Three-index inequalities that P, Q and G leave violated

Example 1: the molecule GaH₂Na (SMILES [Na][GaH2]), in 3-21G

The molecule GaH₂Na (SMILES [Na][GaH2]). Its nuclei are fixed at these points, in Å:
Na 0 0 2.056
Ga 0 0 −0.616
H3 0 −1.236 −1.755
H4 0 1.236 −1.755
We keep 6 electrons in 20 localized RHF/3-21G orbitals, and freeze 38 core electrons. Filled in Hartree–Fock: 1 = σ(Na–Ga), 2 = σ(Ga–H3), 3 = σ(Ga–H4). Empty: 4 = sp(Na), 5 = px(Na), 6 = py(Na), 7 = σ*(Na–Ga), 8 = px(Ga), 9 = σ*(Ga–H3), 10 = σ*(Ga–H4). Outer (empty, and beyond the valence shells): 11–14 = s, px, py, pz on Na; 15–18 = s, px, py, pz on Ga; 19 = s on H3; 20 = s on H4.

H is the Hamiltonian in these orbitals, defined by its integrals rounded to doubles, and E₀ is its lowest singlet energy, in this finite basis and not the continuum. Energies are in millihartree, measured from the Hartree–Fock energy, rounded to −2075.79411 hartree. Hartree–Fock means the solution that our iterations reach, which need not be the lowest. Bounds are proved, rounding errors included, and other numbers are only computed. The bounds are rounded outwards, and the windows between them come from the printed numbers. A solve can stop short of its optimum, usually by under 0.1 millihartree, so two solves of the same program can differ slightly.

A lower bound L comes from a semidefinite program that writes H − L as a sum of squares, plus terms that vanish at this electron number and spin. The P, Q and G conditions supply the squares O†O in which O is a sum of terms a_p a_q (P), of terms a†_p a†_q (Q), or of terms a†_p a_q and a constant (G). The T2′ condition supplies (C + u)†(C + u) + (C + v)(C + v)†, whose three-body parts cancel. Here C is a sum of cubic terms a†_p a_q a_r, and u and v are sums of single annihilators. The T1 condition supplies C†C + CC† with C a sum of terms a_p a_q a_r. For a singlet, T1 and T2′ each split by the spin of C, into a doublet and a quartet part. The quartet part of T2′ has no u or v, so it is plain T2. The dual program minimizes the energy over one- and two-electron density matrices that give the vanishing terms a zero mean and no allowed square a negative one. No real state need have these relaxed density matrices. A square's mean is a quadratic form in its coefficients, so each condition says that this form's matrix has no negative eigenvalue. To write it, we normal-order the terms with respect to Hartree–Fock, and count distinct products of spin-orbital operators as orthonormal.

An upper bound comes from a trial state, for which we try two or more choices of orbitals and starting point, suggested by a rough solve with the whole T2′ doublet, and keep the most promising. Apart from the bound, we compute the state's second-order perturbation correction, from a random sample of its terms if there are too many to sum.

A selected-CI trial state of about 67,000 determinants in natural orbitals gives E₀ ≤ −62.88, and second-order perturbation theory would lower its energy by less than 0.01. P, Q and G give E₀ ≥ −74.67, so the window between the bounds is 11.79 wide.

We show by hand that no state has the relaxed density matrices of P, Q and G. Any C that is cubic in creators and annihilators has {C†, C} = C†C + CC† ≥ 0, and this anticommutator is at most a two-electron operator. To find short C that violate it, we take the terms that weigh most in the lowest eigenvectors of the T1 and T2 matrices, up to 900 for each spin and symmetry, and run a beam search over sums of up to four of them. Here are a few, picked for both violation and variety, with their coefficients rounded to integers. Spin orbitals are written as an orbital's number and a spin, n is a†a, and means are in thousandths. Everything is real, so ⟨{B†, A}⟩ = ⟨{A†, B}⟩.

Inequality 1 is of type T2, on 1 = σ(Na–Ga), 9 = σ*(Ga–H3) and 10 = σ*(Ga–H4).
Let A = a†9↓ a9↑ a1↑, B = a†10↓ a10↑ a1↑ and D = a†1↓ a10↑ a9↑.
{A†, A} = n9↓ + n1↑ n9↑ − n1↑ n9↓ − n9↑ n9↓
{B†, B} = n10↓ + n1↑ n10↑ − n1↑ n10↓ − n10↑ n10↓
{D†, D} = n1↓ + n9↑ n10↑ − n1↓ n9↑ − n1↓ n10↑
{A†, B} = −a†9↑ a†10↓ a9↓ a10↑
{A†, D} = a†1↑ a†1↓ a9↓ a10↑
{B†, D} = −a†1↑ a†1↓ a10↓ a9↑
operator | trial state | relaxed
n9↓ | 17.59 | 21.47
n1↑ n9↑ | 14.15 | 9.06
n1↑ n9↓ | 14.85 | 9.92
n9↑ n9↓ | 13.87 | 18.49
a†9↑ a†10↓ a9↓ a10↑ | 0.48 | 0.34
a†1↑ a†1↓ a9↓ a10↑ | 18.07 | 46.00
n10↓ | 17.59 | 21.47
n1↑ n10↑ | 14.15 | 9.06
n1↑ n10↓ | 14.85 | 9.92
n10↑ n10↓ | 13.87 | 18.49
a†1↑ a†1↓ a10↓ a9↑ | 18.07 | 46.00
n1↓ | 963.88 | 950.94
n9↑ n10↑ | 0.34 | 7.02
n1↓ n9↑ | 14.85 | 9.92
n1↓ n10↑ | 14.85 | 9.92
At the relaxed density matrices:
⟨{A†, A}⟩ = 21.47 + 9.06 − 9.92 − 18.49 = 2.12
⟨{B†, B}⟩ = 21.47 + 9.06 − 9.92 − 18.49 = 2.12
⟨{D†, D}⟩ = 950.94 + 7.02 − 9.92 − 9.92 = 938.12
⟨{A†, B}⟩ = −0.34
⟨{A†, D}⟩ = 46.00
⟨{B†, D}⟩ = −46.00
Take C = 10A − 10B − D. Then ⟨{C†, C}⟩ = 100·2.12 + 100·2.12 + 938.12 + 200·0.34 − 20·46.00 − 20·46.00 = −409.88.
That is negative, where the trial state gives 911.72. Imposing T2′ on these triples of orbitals, with every choice of spins and any u and v, raises the lower bound by 0.06.

Inequality 2 is of type T2, on 1 = σ(Na–Ga), 2 = σ(Ga–H3), 7 = σ*(Na–Ga), 9 = σ*(Ga–H3) and 10 = σ*(Ga–H4).
Let A = a†9↓ a1↓ a9↑, B = a†10↓ a1↓ a10↑, D = a†7↓ a2↓ a9↑ and F = a†1↑ a10↑ a9↑.
{A†, A} = n9↓ + n1↓ n9↑ − n9↑ n9↓ − n1↓ n9↓
{B†, B} = n10↓ + n1↓ n10↑ − n10↑ n10↓ − n1↓ n10↓
{D†, D} = n7↓ + n2↓ n9↑ − n7↓ n9↑ − n2↓ n7↓
{F†, F} = n1↑ − n1↑ n9↑ − n1↑ n10↑ + n9↑ n10↑
{A†, B} = −a†9↑ a†10↓ a9↓ a10↑
{A†, D} = −a†1↓ a†7↓ a9↓ a2↓
{A†, F} = a†1↑ a†1↓ a9↓ a10↑
{B†, D} = 0
{B†, F} = −a†1↑ a†1↓ a10↓ a9↑
{D†, F} = a†1↑ a†2↓ a7↓ a10↑
operator | trial state | relaxed
n9↓ | 17.59 | 21.47
n1↓ n9↑ | 14.85 | 9.92
n9↑ n9↓ | 13.87 | 18.49
n1↓ n9↓ | 14.15 | 9.06
a†9↑ a†10↓ a9↓ a10↑ | 0.48 | 0.34
a†1↓ a†7↓ a9↓ a2↓ | −0.16 | −0.02
a†1↑ a†1↓ a9↓ a10↑ | 18.07 | 46.00
n10↓ | 17.59 | 21.47
n1↓ n10↑ | 14.85 | 9.92
n10↑ n10↓ | 13.87 | 18.49
n1↓ n10↓ | 14.15 | 9.06
a†1↑ a†1↓ a10↓ a9↑ | 18.07 | 46.00
n7↓ | 11.74 | 15.37
n2↓ n9↑ | 3.55 | 1.88
n7↓ n9↑ | 0.58 | 2.30
n2↓ n7↓ | 10.39 | 11.70
a†1↑ a†2↓ a7↓ a10↑ | −6.66 | −20.16
n1↑ | 963.88 | 950.94
n1↑ n9↑ | 14.15 | 9.06
n1↑ n10↑ | 14.15 | 9.06
n9↑ n10↑ | 0.34 | 7.02
At the relaxed density matrices:
⟨{A†, A}⟩ = 21.47 + 9.92 − 18.49 − 9.06 = 3.84
⟨{B†, B}⟩ = 21.47 + 9.92 − 18.49 − 9.06 = 3.84
⟨{D†, D}⟩ = 15.37 + 1.88 − 2.30 − 11.70 = 3.25
⟨{F†, F}⟩ = 950.94 − 9.06 − 9.06 + 7.02 = 939.84
⟨{A†, B}⟩ = −0.34
⟨{A†, D}⟩ = 0.02
⟨{A†, F}⟩ = 46.00
⟨{B†, F}⟩ = −46.00
⟨{D†, F}⟩ = −20.16
Take C = 8A − 8B − 4D − F. Then ⟨{C†, C}⟩ = 64·3.84 + 64·3.84 + 16·3.25 + 939.84 + 128·0.34 − 64·0.02 − 16·46.00 − 16·46.00 − 8·20.16 = −107.68.
That is negative, where the trial state gives 990.48. Imposing T2′ on these triples of orbitals, with every choice of spins and any u and v, raises the lower bound by 0.07.

Inequality 3 is of type T2, on 2 = σ(Ga–H3), 3 = σ(Ga–H4), 9 = σ*(Ga–H3) and 10 = σ*(Ga–H4).
Let A = a†10↓ a2↓ a10↑, B = a†10↓ a2↓ a9↑, D = a†10↓ a3↓ a10↑ and F = a†3↑ a10↑ a9↑.
{A†, A} = n10↓ + n2↓ n10↑ − n10↑ n10↓ − n2↓ n10↓
{B†, B} = n10↓ + n2↓ n9↑ − n9↑ n10↓ − n2↓ n10↓
{D†, D} = n10↓ + n3↓ n10↑ − n10↑ n10↓ − n3↓ n10↓
{F†, F} = n3↑ − n3↑ n9↑ − n3↑ n10↑ + n9↑ n10↑
{A†, B} = n2↓ a†10↑ a9↑ − n10↓ a†10↑ a9↑
{A†, D} = n10↑ a†2↓ a3↓ − n10↓ a†2↓ a3↓
{A†, F} = −a†3↑ a†2↓ a10↓ a9↑
{B†, D} = a†9↑ a†2↓ a3↓ a10↑
{B†, F} = a†3↑ a†2↓ a10↓ a10↑
{D†, F} = −a†3↑ a†3↓ a10↓ a9↑
operator | trial state | relaxed
n10↓ | 17.59 | 21.47
n2↓ n10↑ | 16.65 | 12.95
n10↑ n10↓ | 13.87 | 18.49
n2↓ n10↓ | 16.38 | 13.64
n2↓ a†10↑ a9↑ | −1.46 | −1.95
n10↓ a†10↑ a9↑ | −0.36 | −0.39
n10↑ a†2↓ a3↓ | 1.48 | 1.41
n10↓ a†2↓ a3↓ | 1.84 | 2.30
a†3↑ a†2↓ a10↓ a9↑ | −9.55 | −22.45
n2↓ n9↑ | 3.55 | 1.88
n9↑ n10↓ | 0.82 | 7.36
a†9↑ a†2↓ a3↓ a10↑ | −0.14 | −0.54
a†3↑ a†2↓ a10↓ a10↑ | 12.18 | 12.86
n3↓ n10↑ | 3.55 | 1.88
n3↓ n10↓ | 3.12 | 1.80
a†3↑ a†3↓ a10↓ a9↑ | −3.04 | −14.02
n3↑ | 978.16 | 971.14
n3↑ n9↑ | 16.38 | 13.64
n3↑ n10↑ | 3.12 | 1.80
n9↑ n10↑ | 0.34 | 7.02
At the relaxed density matrices:
⟨{A†, A}⟩ = 21.47 + 12.95 − 18.49 − 13.64 = 2.29
⟨{B†, B}⟩ = 21.47 + 1.88 − 7.36 − 13.64 = 2.35
⟨{D†, D}⟩ = 21.47 + 1.88 − 18.49 − 1.80 = 3.06
⟨{F†, F}⟩ = 971.14 − 13.64 − 1.80 + 7.02 = 962.72
⟨{A†, B}⟩ = −1.95 + 0.39 = −1.56
⟨{A†, D}⟩ = 1.41 − 2.30 = −0.89
⟨{A†, F}⟩ = 22.45
⟨{B†, D}⟩ = −0.54
⟨{B†, F}⟩ = 12.86
⟨{D†, F}⟩ = 14.02
Take C = 20A + 17B + 11D − F. Then ⟨{C†, C}⟩ = 400·2.29 + 289·2.35 + 121·3.06 + 962.72 − 680·1.56 − 440·0.89 − 40·22.45 − 374·0.54 − 34·12.86 − 22·14.02 = −369.91.
That is negative, where the trial state gives 2374.05. Imposing T2′ on these triples of orbitals, with every choice of spins and any u and v, raises the lower bound by 0.05.

Now we try longer operators. For each condition below we find the lowest eigenvector of its whole matrix at the relaxed density matrices of P, Q and G. We rank its cubic terms by their squared coefficient times their diagonal element's height above that eigenvalue. We take the highest, with every choice of spins on the same orbitals, and impose the condition on those alone, with any u and v for T2′. The eigenvalues are those of that smaller matrix, in thousandths. A negative eigenvalue is a violation, and any above −0.05 is shown as 0.

T1 quartet:
cubic terms | lowest eigenvalue | fifth | E₀ ≥ | gain
10 | −0.8 | 0 | −74.67 | 0.00
30 | −1.7 | 0 | −74.64 | 0.03
100 | −2.0 | 0 | −74.63 | 0.04
300 | −2.0 | 0 | −74.63 | 0.04
1140 (all) | −2.0 | 0 | −74.59 | 0.08

T2′ doublet:
cubic terms | lowest eigenvalue | fifth | E₀ ≥ | gain
14 | 0 | 0 | −74.67 | 0.00
46 | −11.1 | 0 | −73.95 | 0.72
163 | −20.4 | −3.3 | −72.17 | 2.50
455 | −24.3 | −11.0 | −69.07 | 5.60
1355 | −25.6 | −14.5 | −65.05 | 9.62
8000 (all) | −25.7 | −16.8 | −63.24 | 11.43

Example 2: selenoformaldehyde, in 3-21G

The definitions and methods carry over from above, with every symbol now referring to this example.

Selenoformaldehyde (CH₂Se, SMILES C=[Se]). Its nuclei are fixed at these points, in Å:
C 0 0 1.38
Se 0 0 −0.358
H3 0 −0.917 1.953
H4 0 0.917 1.953
We keep 12 electrons in 20 localized RHF/3-21G orbitals, and freeze 30 core electrons. Filled in Hartree–Fock: 1 = σ(C–Se), 2 = πx(C–Se), 3 = σ(C–H3), 4 = σ(C–H4), 5 = s(Se), 6 = py(Se). Empty: 7 = σ*(C–Se), 8 = πx*(C–Se), 9 = σ*(C–H3), 10 = σ*(C–H4). Outer (empty, and beyond the valence shells): 11–14 = s, px, py, pz on C; 15–18 = s, px, py, pz on Se; 19 = s on H3; 20 = s on H4.

Energies are in millihartree, measured from the Hartree–Fock energy, rounded to −2427.24991 hartree.

A selected-CI trial state of about 1 million determinants in localized orbitals gives E₀ ≤ −171.0, and second-order perturbation theory would lower its energy by 0.12. P, Q and G give E₀ ≥ −217.9, so the window between the bounds is 46.9 wide.

Inequality 1 is of type T2, on 1 = σ(C–Se), 2 = πx(C–Se), 5 = s(Se) and 6 = py(Se).
Let A = a†5↓ a6↑ a2↑ and B = a†1↓ a6↑ a2↑.
{A†, A} = n5↓ + n2↑ n6↑ − n2↑ n5↓ − n5↓ n6↑
{B†, B} = n1↓ + n2↑ n6↑ − n1↓ n2↑ − n1↓ n6↑
{A†, B} = a†1↓ a5↓ − n2↑ a†1↓ a5↓ − n6↑ a†1↓ a5↓
operator | trial state | relaxed
n5↓ | 991.28 | 986.96
n2↑ n6↑ | 929.01 | 904.96
n2↑ n5↓ | 928.21 | 919.32
n5↓ n6↑ | 984.90 | 968.75
a†1↓ a5↓ | 5.49 | 6.42
n2↑ a†1↓ a5↓ | 4.03 | 5.20
n6↑ a†1↓ a5↓ | 5.39 | 6.84
n1↓ | 983.36 | 980.14
n1↓ n2↑ | 924.79 | 916.60
n1↓ n6↑ | 976.69 | 961.76
At the relaxed density matrices:
⟨{A†, A}⟩ = 986.96 + 904.96 − 919.32 − 968.75 = 3.85
⟨{B†, B}⟩ = 980.14 + 904.96 − 916.60 − 961.76 = 6.74
⟨{A†, B}⟩ = 6.42 − 5.20 − 6.84 = −5.62
Take C = 3A + 2B. Then ⟨{C†, C}⟩ = 9·3.85 + 4·6.74 − 12·5.62 = −5.83.
That is negative, where the trial state gives 61.02. Imposing T2′ on these triples of orbitals, with every choice of spins and any u and v, raises the lower bound by less than 0.01.

Inequality 2 is of type T1, on 1 = σ(C–Se), 5 = s(Se), 6 = py(Se) and 7 = σ*(C–Se).
Let A = a7↑ a1↑ a7↓, B = a5↑ a1↑ a5↓ and D = a6↑ a1↑ a6↓.
{A†, A} = 1 − n1↑ − n7↑ − n7↓ + n1↑ n7↑ + n1↑ n7↓ + n7↑ n7↓
{B†, B} = 1 − n1↑ − n5↑ − n5↓ + n1↑ n5↑ + n1↑ n5↓ + n5↑ n5↓
{D†, D} = 1 − n1↑ − n6↑ − n6↓ + n1↑ n6↑ + n1↑ n6↓ + n6↑ n6↓
{A†, B} = a†7↑ a†7↓ a5↓ a5↑
{A†, D} = a†7↑ a†7↓ a6↓ a6↑
{B†, D} = a†5↑ a†5↓ a6↓ a6↑
operator | trial state | relaxed
n1↑ | 983.36 | 980.14
n7↑ | 18.09 | 23.44
n7↓ | 18.09 | 23.44
n1↑ n7↑ | 5.92 | 5.77
n1↑ n7↓ | 12.21 | 12.34
n7↑ n7↓ | 6.87 | 12.60
a†7↑ a†7↓ a5↓ a5↑ | −30.91 | −48.29
a†7↑ a†7↓ a6↓ a6↑ | −20.92 | −42.95
n5↑ | 991.28 | 986.96
n5↓ | 991.28 | 986.96
n1↑ n5↑ | 974.92 | 971.75
n1↑ n5↓ | 975.72 | 972.55
n5↑ n5↓ | 986.60 | 984.36
a†5↑ a†5↓ a6↓ a6↑ | 2.39 | 5.59
n6↑ | 992.59 | 976.87
n6↓ | 992.59 | 976.87
n1↑ n6↑ | 976.56 | 962.20
n1↑ n6↓ | 976.69 | 961.76
n6↑ n6↓ | 988.08 | 961.35
At the relaxed density matrices:
⟨{A†, A}⟩ = 1000 − 980.14 − 23.44 − 23.44 + 5.77 + 12.34 + 12.60 = 3.69
⟨{B†, B}⟩ = 1000 − 980.14 − 986.96 − 986.96 + 971.75 + 972.55 + 984.36 = 974.60
⟨{D†, D}⟩ = 1000 − 980.14 − 976.87 − 976.87 + 962.20 + 961.76 + 961.35 = 951.43
⟨{A†, B}⟩ = −48.29
⟨{A†, D}⟩ = −42.95
⟨{B†, D}⟩ = 5.59
Take C = 20A + B + D. Then ⟨{C†, C}⟩ = 400·3.69 + 974.60 + 951.43 − 40·48.29 − 40·42.95 + 2·5.59 = −236.39.
That is negative, where the trial state gives 2059.69. Imposing T1 on these triples of orbitals, with every choice of spins, raises the lower bound by less than 0.01.

Inequality 3 is of type T1, on 1 = σ(C–Se), 2 = πx(C–Se), 5 = s(Se), 6 = py(Se), 15 = outer s(Se), 17 = outer py(Se) and 18 = outer pz(Se).
Let A = a15↑ a6↑ a2↑, B = a18↑ a6↑ a2↑, D = a17↑ a2↑ a1↑ and F = a17↑ a5↑ a2↑.
{A†, A} = 1 − n2↑ − n6↑ − n15↑ + n2↑ n6↑ + n2↑ n15↑ + n6↑ n15↑
{B†, B} = 1 − n2↑ − n6↑ − n18↑ + n2↑ n6↑ + n2↑ n18↑ + n6↑ n18↑
{D†, D} = 1 − n1↑ − n2↑ − n17↑ + n1↑ n2↑ + n1↑ n17↑ + n2↑ n17↑
{F†, F} = 1 − n2↑ − n5↑ − n17↑ + n2↑ n5↑ + n2↑ n17↑ + n5↑ n17↑
{A†, B} = −a†15↑ a18↑ + n2↑ a†15↑ a18↑ + n6↑ a†15↑ a18↑
{A†, D} = −a†6↑ a†15↑ a17↑ a1↑
{A†, F} = a†6↑ a†15↑ a17↑ a5↑
{B†, D} = −a†6↑ a†18↑ a17↑ a1↑
{B†, F} = a†6↑ a†18↑ a17↑ a5↑
{D†, F} = a†1↑ a5↑ − n2↑ a†1↑ a5↑ − n17↑ a†1↑ a5↑
operator | trial state | relaxed
n2↑ | 935.40 | 926.54
n6↑ | 992.59 | 976.87
n15↑ | 3.40 | 6.05
n2↑ n6↑ | 929.01 | 904.96
n2↑ n15↑ | 2.63 | 3.03
n6↑ n15↑ | 2.53 | 2.71
a†15↑ a18↑ | −0.50 | −0.07
n2↑ a†15↑ a18↑ | −0.57 | −1.18
n6↑ a†15↑ a18↑ | −0.57 | −0.75
a†6↑ a†15↑ a17↑ a1↑ | −0.33 | −0.39
a†6↑ a†15↑ a17↑ a5↑ | −2.31 | −2.71
n18↑ | 1.93 | 3.77
n2↑ n18↑ | 1.57 | 2.26
n6↑ n18↑ | 1.65 | 2.35
a†6↑ a†18↑ a17↑ a1↑ | −1.40 | −2.56
a†6↑ a†18↑ a17↑ a5↑ | 1.15 | 1.71
n1↑ | 983.36 | 980.14
n17↑ | 3.91 | 5.76
n1↑ n2↑ | 921.43 | 910.71
n1↑ n17↑ | 3.62 | 4.54
n2↑ n17↑ | 3.37 | 4.96
a†1↑ a5↑ | 5.49 | 6.42
n2↑ a†1↑ a5↑ | 4.23 | 4.53
n17↑ a†1↑ a5↑ | −0.06 | −0.70
n5↑ | 991.28 | 986.96
n2↑ n5↑ | 928.05 | 919.75
n5↑ n17↑ | 3.35 | 3.49
At the relaxed density matrices:
⟨{A†, A}⟩ = 1000 − 926.54 − 976.87 − 6.05 + 904.96 + 3.03 + 2.71 = 1.24
⟨{B†, B}⟩ = 1000 − 926.54 − 976.87 − 3.77 + 904.96 + 2.26 + 2.35 = 2.39
⟨{D†, D}⟩ = 1000 − 980.14 − 926.54 − 5.76 + 910.71 + 4.54 + 4.96 = 7.77
⟨{F†, F}⟩ = 1000 − 926.54 − 986.96 − 5.76 + 919.75 + 4.96 + 3.49 = 8.94
⟨{A†, B}⟩ = 0.07 − 1.18 − 0.75 = −1.86
⟨{A†, D}⟩ = 0.39
⟨{A†, F}⟩ = −2.71
⟨{B†, D}⟩ = 2.56
⟨{B†, F}⟩ = 1.71
⟨{D†, F}⟩ = 6.42 − 4.53 + 0.70 = 2.59
Take C = 3A + 2B − D + F. Then ⟨{C†, C}⟩ = 9·1.24 + 4·2.39 + 7.77 + 8.94 − 12·1.86 − 6·0.39 − 6·2.71 − 4·2.56 + 4·1.71 − 2·2.59 = −12.07.
That is negative, where the trial state gives 17.03. Imposing T1 on these triples of orbitals, with every choice of spins, raises the lower bound by less than 0.01.

Inequality 4 is of type T2, on 1 = σ(C–Se), 3 = σ(C–H3), 5 = s(Se), 7 = σ*(C–Se) and 8 = πx*(C–Se).
Let A = a†8↑ a7↑ a1↑, B = a†8↓ a1↓ a7↑, D = a†8↑ a7↑ a5↑ and F = a†8↑ a7↑ a3↑.
{A†, A} = n8↑ + n1↑ n7↑ − n1↑ n8↑ − n7↑ n8↑
{B†, B} = n8↓ + n1↓ n7↑ − n7↑ n8↓ − n1↓ n8↓
{D†, D} = n8↑ + n5↑ n7↑ − n5↑ n8↑ − n7↑ n8↑
{F†, F} = n8↑ + n3↑ n7↑ − n3↑ n8↑ − n7↑ n8↑
{A†, B} = −a†1↑ a†8↓ a1↓ a8↑
{A†, D} = n7↑ a†1↑ a5↑ − n8↑ a†1↑ a5↑
{A†, F} = n7↑ a†1↑ a3↑ − n8↑ a†1↑ a3↑
{B†, D} = −a†8↑ a†1↓ a8↓ a5↑
{B†, F} = −a†8↑ a†1↓ a8↓ a3↑
{D†, F} = n7↑ a†5↑ a3↑ − n8↑ a†5↑ a3↑
operator | trial state | relaxed
n8↑ | 62.95 | 77.76
n1↑ n7↑ | 5.92 | 5.77
n1↑ n8↑ | 59.42 | 71.52
n7↑ n8↑ | 3.30 | 8.63
a†1↑ a†8↓ a1↓ a8↑ | −1.72 | −3.34
n7↑ a†1↑ a5↑ | 4.34 | 5.88
n8↑ a†1↑ a5↑ | 1.59 | 2.40
n7↑ a†1↑ a3↑ | 1.32 | 1.55
n8↑ a†1↑ a3↑ | 0.05 | −1.58
n8↓ | 62.95 | 77.76
n1↓ n7↑ | 12.21 | 12.34
n7↑ n8↓ | 6.06 | 13.36
n1↓ n8↓ | 59.42 | 71.52
a†8↑ a†1↓ a8↓ a5↑ | 0.36 | 0.96
a†8↑ a†1↓ a8↓ a3↑ | 0.20 | 1.12
n5↑ n7↑ | 14.82 | 14.67
n5↑ n8↑ | 60.20 | 70.16
n7↑ a†5↑ a3↑ | −0.39 | 0.19
n8↑ a†5↑ a3↑ | 0.21 | 1.43
n3↑ n7↑ | 16.98 | 16.66
n3↑ n8↑ | 60.88 | 67.99
At the relaxed density matrices:
⟨{A†, A}⟩ = 77.76 + 5.77 − 71.52 − 8.63 = 3.38
⟨{B†, B}⟩ = 77.76 + 12.34 − 13.36 − 71.52 = 5.22
⟨{D†, D}⟩ = 77.76 + 14.67 − 70.16 − 8.63 = 13.64
⟨{F†, F}⟩ = 77.76 + 16.66 − 67.99 − 8.63 = 17.80
⟨{A†, B}⟩ = 3.34
⟨{A†, D}⟩ = 5.88 − 2.40 = 3.48
⟨{A†, F}⟩ = 1.55 + 1.58 = 3.13
⟨{B†, D}⟩ = −0.96
⟨{B†, F}⟩ = −1.12
⟨{D†, F}⟩ = 0.19 − 1.43 = −1.24
Take C = 4A − 3B − D − F. Then ⟨{C†, C}⟩ = 16·3.38 + 9·5.22 + 13.64 + 17.80 − 24·3.34 − 8·3.48 − 8·3.13 − 6·0.96 − 6·1.12 − 2·1.24 = −15.50.
That is negative, where the trial state gives 137.54. Imposing T2′ on these triples of orbitals, with every choice of spins and any u and v, raises the lower bound by less than 0.01.

Now we try longer operators.

T2′ doublet:
cubic terms | lowest eigenvalue | fifth | E₀ ≥ | gain
15 | −4.6 | 0 | −217.5 | 0.4
52 | −13.5 | 0 | −216.0 | 1.9
153 | −19.5 | −4.3 | −212.4 | 5.5
447 | −24.9 | −9.2 | −203.2 | 14.7
1371 | −27.2 | −14.3 | −190.2 | 27.7
8000 (all) | −27.7 | −19.3 | −172.4 | 45.5